A particle in a floor plan of eleven rectangles

· · · A B ·
C D E F G H
I J K · · ·

The columns are 2, 2, 1, 2, 4 and 3 wide, and the rows, from the top, 2, 3 and 1 high. Bound the lowest eigenvalue λ of the continuum −∇² in the lettered region, with ψ = 0 on its walls. How much does λ rise when one rectangle is removed?

Bounds, including those on each rise, are rounded outwards (lower ones down, upper ones up). Gaps and rises come from the printed bounds.

Enlarging the region lowers λ, so the enclosing 14×6 box gives λ ≥ π²(1/196 + 1/36) ≥ 0.3245. Rounding it into a disc of the same area 59 also lowers it (Faber–Krahn), so λ ≥ 2.4048²π/59 ≥ 0.3079. Along a wall-to-wall chord of length ℓ, the kinetic energy is at least π²/ℓ² per unit probability. Summed over the axis-parallel chords through a point, 1/ℓ² is 1/196 + 1/25 = 221/4900 in F and G; 1/196 + 1/16 = 53/784 in C, D and E; 1/36 + 1/25 = 61/900 in A and B; 1/25 + 1/16 = 41/400 in I, J and K; 1/196 + 1/9 = 205/1764 in H. So λ ≥ 221π²/4900 ≥ 0.4451.

The inscribed 6×5 rectangle ABFG gives λ ≤ 61π²/900 ≤ 0.6690. A better trial state mixes the normalized ground states of two rectangles, each extended by zero: u₁ on ABFG (6×5, level 0.6690) and u₂ on CDEFGH (14×3, level 1.147). Where they overlap, (∫uᵢuⱼ, ∫∇uᵢ·∇uⱼ) is (0.570, 0.254) for u₁u₂. These are rounded to the safe side, and ψ = 5u₁ + u₂ has ∫ψ² ≥ 31.7 and ∫|∇ψ|² ≤ 20.412, so λ ≤ 0.6440.

Hersch's method gives each shared edge its own number p, and adds p∫ψ² over that edge to the energy on one side and −p∫ψ² on the other, which changes nothing in total. Each rectangle then separates into intervals with these Robin coefficients at their ends (∞ at walls), and λ is at least the lowest rectangle's level. The table gives each interval's two coefficients and its ground state, with rounded constants and coordinates measured within the rectangle, and adds up the exact levels, each rounded down.

rectangle | x ends: ground state | y ends: ground state | level ≥
A | (∞, −0.18): sin(0.650x) | (−0.4, ∞): sin(0.380(2−y)) | 0.423 + 0.144 = 0.567
B | (0.18, ∞): sin(0.482(4−x)) | (−0.26, ∞): sin(0.572(2−y)) | 0.232 + 0.327 = 0.559
C | (∞, −0.53): sinh(0.213x) | (0.77, ∞): sin(0.783(3−y)) | −0.046 + 0.612 = 0.566
D | (0.53, −0.33): sinh(0.257x + 0.53) | (0.81, ∞): sin(0.790(3−y)) | −0.067 + 0.623 = 0.556
E | (0.33, −0.41): cosh(0.470x + 0.87) | (1.68, ∞): sin(0.886(3−y)) | −0.222 + 0.784 = 0.562
F | (0.41, −0.13): sin(0.270x + 0.58) | (∞, 0.4): sin(0.697y) | 0.072 + 0.486 = 0.558
G | (0.13, 0.75): sin(0.365(4−x) + 0.45) | (∞, 0.26): sin(0.650y) | 0.133 + 0.422 = 0.555
H | (−0.75, ∞): sinh(0.732(3−x)) | (∞, ∞): sin(πy/3) | −0.536 + 1.096 = 0.560
I | (∞, −0.56): sinh(0.304x) | (∞, −0.77): sin(0.812y) | −0.093 + 0.659 = 0.566
J | (0.56, −0.23): sin(0.172x + 0.30) | (∞, −0.81): sin(0.741y) | 0.029 + 0.548 = 0.577
K | (0.23, ∞): sin(1.70(1−x)) | (∞, −1.68): sinh(1.53y) | 2.906 − 2.339 = 0.567

Hence λ ≥ 0.555, set by G. Subdividing tightens this. Each row below uses the optimal p on its grid for the lower bound, and Rayleigh–Ritz with piecewise biquadratic functions for the upper one. Graded parts grow as 1:3:5:… from both ends.

parts per side | numbers p | functions | lower | upper | gap/upper | time
1 | 13 | 27 | 0.558 | 0.602 | 7.3% | 8 ms
2 equal | 70 | 141 | 0.573 | 0.595 | 3.7% | 20 ms
4 equal | 316 | 633 | 0.582 | 0.593 | 1.9% | 40 ms
8 equal | 1336 | 2673 | 0.5872 | 0.5919 | 0.79% | 0.1 s
8 graded | 1336 | 2673 | 0.5891 | 0.5915 | 0.41% | 0.1 s
16 graded | 5488 | 10977 | 0.59070 | 0.59136 | 0.11% | 0.7 s

The certificate's 0.555 closes 75% of the gap between the chords' 0.4451 and the upper bound 0.59136.

Removing a rectangle can only raise λ. The same method encloses the new level, here for seven of the rectangles, favouring the well-occupied ones, beside the (uncertified) probability that each held before. Rises are measured from [0.59070, 0.59136].

removed | probability | lower | upper | rise
A | 5.5% | 0.7623 | 0.7652 | 28% to 30%
B | 20% | 0.8589 | 0.8607 | 45% to 46%
C | 0.2% | 0.5928 | 0.5939 | 0.24% to 0.55%
D | 1.4% | 0.6028 | 0.6038 | 1.9% to 2.3%
F, which cuts off ABGH | 18% | 0.8429 | 0.8456 | 42% to 44%
G, which cuts off H | 52% | 0.8899 | 0.8911 | 50% to 51%
K | <0.1% | 0.5943 | 0.5954 | 0.49% to 0.80%